The scattering length of the finite-range potential −ln(r)/√r in the s wave, bounded by its Born series

In the continuum in three dimensions, H = −∇² + g v(r) (ħ = 1, mass ½), with v(r) = −ln(r)/√r for r < 1 and v = 0 beyond. At zero energy and ℓ = 0 the radial function R approaches 1 − a/r. How tightly do N Born terms confine a at g = −3 and g = 5, and what changes with ℓ = 1?

Bounds are rounded outwards (lower ones down, upper ones up), as is the limit on the eigenvalues x, but coefficients in formulas go to the nearest. Percentages, except shares of μ, come from the printed numbers.

Expand R = Σ(−g)ⁿfₙ from the free solution f₀ = 1. Later orders are bounded and solve −fₙ₊₁″ − 2fₙ₊₁′/r = v fₙ with fₙ₊₁′(1) = −fₙ₊₁(1). Then a = m₀g − m₁g² + m₂g³ − …, with mₙ = fₙ₊₁(1).

v f₀ = −ln(r)/√r
f₁ = 4/9 − 64r^(3/2)/225 + 4r^(3/2) ln(r)/15
m₀ = 4/25 = 0.16
v f₁ = −4 ln(r)/(9√r) + 64r ln(r)/225 − 4r ln²(r)/15
f₂ = 296/2025 − 256r^(3/2)/2025 + 16r^(3/2) ln(r)/135 + 409r³/16200 − 67r³ ln(r)/1350 + r³ ln²(r)/45
m₁ = 9/200 = 0.045
v f₂ = −296 ln(r)/(2025√r) + 256r ln(r)/2025 − 16r ln²(r)/135 − 409r^(5/2) ln(r)/16200 + 67r^(5/2) ln²(r)/1350 − r^(5/2) ln³(r)/45
f₃ = 1633/36450 − 18944r^(3/2)/455625 + 1184r^(3/2) ln(r)/30375 + 409r³/36450 − 134r³ ln(r)/6075 + 4r³ ln²(r)/405 − 289316r^(9/2)/266832225 + 17801r^(9/2) ln(r)/5390550 − 758r^(9/2) ln²(r)/245025 + 4r^(9/2) ln³(r)/4455
m₂ = 122249/9150625 ≈ 0.01335963
m₃ ≈ 0.004001897, m₄ ≈ 0.001200805, m₅ ≈ 0.0003604329, m₆ ≈ 0.0001081946

These are moments of a positive measure μ on the eigenvalues x of the Birman–Schwinger kernel K = √v (−∇²)⁻¹ √v, and a = ∫ g dμ/(1 + gx). Here Tr K = 4/9 ≈ 0.44444 and Tr K² = 64/675 ≈ 0.094815, which exceeds each x², so 0 < x < 1/3.2. For g > −3.2, Jensen's inequality for dμ shows that (4g/25)/(1 + 9g/32) is below a for repulsion and above it for attraction. For x dμ it gives a ≤ 4g/25 − (9g²/200)/(1 + 0.296881g). For (1 − 3.2x)dμ, whose mean is (m₁ − 3.2m₂)/(m₀ − 3.2m₁) ≈ 0.140573, it gives a ≥ (14641g/503436)/(1 + 0.140573g) + 0.130918g/(1 + 5g/16). With m₀m₂ − m₁² ≈ 0.00011254, m₀m₃ − m₁m₂ ≈ 0.000039120 and m₁m₃ − m₂² ≈ 1.6055×10⁻⁶, the two-point Gauss rule sharpens the first formula to (4g/25 + 0.0106168g²)/(1 + 0.347605g + 0.0142662g²). Decimals are shown rounded, while these formulas, the Born sums and the bounds use unrounded ones. The tables use such rules for N moments, fixing nodes at the ends of the range as needed (Radau, Lobatto), and gaps are relative to a as found by direct integration.

At g = −3 the sector has no bound state, since 3 < 3.2:
N | Born sum | lower | upper | gap
1 | −0.4800 | −7.68 | −0.48 | 160%
2 | −0.8850 | −6.96 | −3.07 | 86%
3 | −1.246 | −6.44 | −4.18 | 50%
4 | −1.570 | −5.80 | −4.492 | 29%
5 | −1.862 | −4.65 | −4.50310 | 3.3%
6 | −2.124 | −4.5135 | −4.503804 | 0.22%
7 | −2.361 | −4.50401 | −4.50381737 | 0.0043%
Direct integration (uncertified) gives −4.50381778, so the four-term sum misses by 65% and the Gauss rule by 0.26%.

At g = 5 the series diverges, its radius being below m₀/m₁ ≈ 3.556:
N | Born sum | lower | upper | gap
1 | 0.8000 | 0.312 | 0.800 | 142%
2 | −0.3250 | 0.332 | 0.361 | 8.4%
3 | 1.345 | 0.3408 | 0.3472 | 1.9%
4 | −1.156 | 0.344274 | 0.3457 | 0.41%
5 | 2.596 | 0.344315 | 0.3443745 | 0.017%
6 | −3.035 | 0.34436591 | 0.3443708 | 0.0014%
Direct integration (uncertified) gives 0.34436612, so the upper bound has 94% of the slack at N = 4.

With ℓ = 1, R approaches r − a/r², R/r = Σ(−g)ⁿfₙ, f₀ = 1 and −fₙ₊₁″ − 4fₙ₊₁′/r = v fₙ with fₙ₊₁′(1) = −3fₙ₊₁(1):
v f₀ = −ln(r)/√r
f₁ = 4/27 − 32r^(3/2)/243 + 4r^(3/2) ln(r)/27
m₀ = 4/243 ≈ 0.01646091
v f₁ = −4 ln(r)/(27√r) + 32r ln(r)/243 − 4r ln²(r)/27
f₂ = 88/6561 − 128r^(3/2)/6561 + 16r^(3/2) ln(r)/729 + 5r³/729 − 34r³ ln(r)/2187 + 2r³ ln²(r)/243
m₁ = 5/6561 ≈ 0.0007620790
m₂ = 42664/996451875, m₃ ≈ 2.554226×10⁻⁶
Now Tr K = 4/27 ≈ 0.14815 and Tr K² = 32/6561 ≈ 0.0048773, so 0 < x < 1/14.3. For g > −14.3, 0.00904708g/(1 + 0.0269291g) + 0.00741382g/(1 + 10g/143) ≤ a ≤ 4g/243 − (5g²/6561)/(1 + 42664g/759375). At g = −3 that is −0.057673 ≤ a ≤ −0.057631, around the integrated −0.05765076, a gap of 0.073% instead of 50%. The Gauss rule (4g/243 + 0.000487610g²)/(1 + 0.0759186g + 0.000913684g²) gives a ≤ −0.05765036. Numerically, the largest x is 1/16.17 instead of 1/3.331, and its share of μ 64% instead of 92%.